Two-orbital bosons with pair exchange on the sawtooth chain at filling 1

Each site of the infinite sawtooth chain (a base chain of A sites, with a tip B joined to both ends of each base bond) holds any number of bosons a and b, with n = n_a + n_b. An A site (1/2 of all) has 2 tip bonds and 2 base bonds, and a B site has 2 tip bonds.
H = −Σ_tip K_ij − 3 Σ_base K_ij + Σ u_i, with K_ij = a_i†a_j + b_i†b_j + h.c. and u = (15/4)n(n − 1) − ¾(a†² + b†²)(a² + b²).
Bound e, the lowest energy per site at mean density ⟨n⟩ = 1.

Bounds and percentage ranges are rounded outwards (lower ends down, upper ends up). Gaps and other percentages come from the printed numbers.

Anderson's bound writes H as a sum of overlapping cluster Hamiltonians h, each at least its lowest level. A chemical potential handles the density: replacing u by v = u + 2.1n shifts e by 2.1. Each h conserves N = Σ n, so small N can be diagonalized (levels at or near the minimum are rounded down, to certified floors). For the tail of large N, h is bounded by a sum of one-site floors, since ±K_ij ≤ n_i + n_j, and (a†² + b†²)(a² + b²) ≤ n² gives u ≥ −(15/4)n + 3n².
A tip bond, from A to B, has h = −K₁₂ + (1/8)v₁ + ½v₂. For N = 0…4 the lowest levels are 0, −0.418, −0.4269, 0.227, 1.346. For whole n the floor is 0.375n² − 1.20625n ≥ 2n − 6.825 on A and 1.5n² − 1.825n ≥ 2n − 2.325 on B, so h ≥ 2N − 9.15, which is at least 0.85 from N = 5 on.
A base bond has h = −3K₁₂ + (3/8)(v₁ + v₂). For N = 0…4 the lowest levels are 0, −2.213, −3.64, −3.7877, −3.104. For whole n the floor is 1.125n² − 3.61875n ≥ 2n − 6.7375 on each end, so h ≥ 2N − 13.475, which is at least −3.475 from N = 5 on.
So e ≥ −2.1 − 0.4269 + 1/2 × (−3.7877) ≥ −4.421.

For the star of bonds around an A site, let h be 0.68u + 0.17n at the centre, plus the mean of u + 0.97n − 2K over its 2 tip neighbours, plus the mean of 0.32u + 0.8n − 3K over its 2 base neighbours. For N = 0…9 the lowest levels are 0, −2.255, −3.84, −4.798, −5.478, −5.733, −5.7347, −5.338, −4.678, −3.615, and none is below −2.287 from there to N = 12. For whole n the floor is 2.04n² − 7.38n ≥ 2n − 10.6 on the centre, 1.5n² − 2.39n ≥ 2n − 2.89 on each of 2 tips and 0.48n² − 1.7n ≥ 2n − 7.12 on each of 2 tips, so h ≥ 2N − 30.62, which is at least −4.62 from N = 13 on. The stars add up to H with u replaced by u + 0.97n, so e ≥ −0.97 + 1/2 × (−5.7347) ≥ −3.838.

Trial states bound e from above. The best Gutzwiller product of one-site states that was found has probabilities P(0), P(1), … ≈ 0.155, 0.442, 0.311, 0.081, 0.010, 0.001, <0.001, … with a condensate amplitude of 1.12 on A, and 0.421, 0.511, 0.066, 0.002, <0.001, … with a condensate amplitude of 0.74 on B. From its unrounded amplitudes, on-site energy 1.9874 and hopping −5.4196 give e ≤ −3.432. Products of clusters of 2 and 1 sites, holding 1/2 of the base bonds, give −3.472. Matrix-product states of bond dimension 2, 4 and 8 give −3.571, −3.611 and −3.622.

In the table, a cluster's bonds first have equal weights within a class, each with its share of its ends. Then each u, n and bond gets its own weight. The chemical potential is optimized for every entry. Sectors up to the listed N (lower for a row's smaller clusters) are certified one by one, on symmetric states, which hold the lowest level by Perron–Frobenius. An asterisk means that the tail's floor is reached, so a higher N could do better. Gaps from the reweighted bounds to −3.622 are relative to T = 5.49, the size of the hopping energy in the matrix-product state.
clusters | sites | N ≤ | states in the largest sector | e ≥ (equal) | e ≥ (reweighted) | gap | seconds
bonds | 2, 2 | 18 | 1330 | −4.420 | −4.297* | 12% | 0.8
pairs of adjacent bonds of one class | 3, 3, 3 | 12 | 3164 | −4.094 | −4.030 | 7.4% | 3
triangles | 3 | 8 | 671 | −4.067 | −4.067 | 8.1% | 0.1
stars | 5, 3 | 13 | 138644 | −3.916 | −3.838 | 3.9% | 40

Once averaged over the lattice's symmetries, a state has the same ⟨n⟩, ⟨u⟩ and ⟨K⟩ throughout each class, and reweighting exploits that. The optimum of the equally weighted stars has these uncertified averages (leaving out a cluster whose bonds' best weights are nearly 0, where any missing share lies):
part | averages | its best share of the class's u or K
α: 1 A site of degree 4 | ⟨n⟩ = 1.39, ⟨u⟩ = 3.47 | 0.67
β: 2 B sites of degree 1 | ⟨n⟩ = 0.60, ⟨u⟩ = 0.27 | 0.99
γ: 2 A sites of degree 1 | ⟨n⟩ = 1.46, ⟨u⟩ = 3.66 | 0.33
2 tip bonds α–β | ⟨K⟩ = 1.65 | 0.99
2 base bonds α–γ | ⟨K⟩ = 2.73 | 1.00
After reweighting, ⟨u⟩ = 3.30 on A sites, ⟨u⟩ = 0.30 on B sites, ⟨K⟩ = 1.69 on tip bonds and ⟨K⟩ = 2.63 on base bonds. Leaving the weights of n, of u or of the bonds unoptimized gives −3.870, −3.891 or −3.889. With all weights free, also making equivalent sites agree on every P(n) up to n = 4 adds nothing visible. Thus −3.838 ≤ e ≤ −3.622, and the Gutzwiller bound is too high by 3.4% to 7.4% of T.

With the hopping scaled by s, using reweighted pairs of adjacent bonds of one class:
s | e ≥ | Gutzwiller e ≤
1/4 | −0.399 | −0.154
1/2 | −1.378 | −0.992
3/4 | −2.648 | −2.132
5/4 | −5.453 | −4.827
3/2 | −6.939 | −6.284
2 | −10.031 (limited by the tail) | −9.312
As e is concave in s, the true hopping energy at s = 1 is at least (−10.031 + 3.622)/1 = −6.409 and at most (−3.622 + 1.378)/0.5 = −4.488.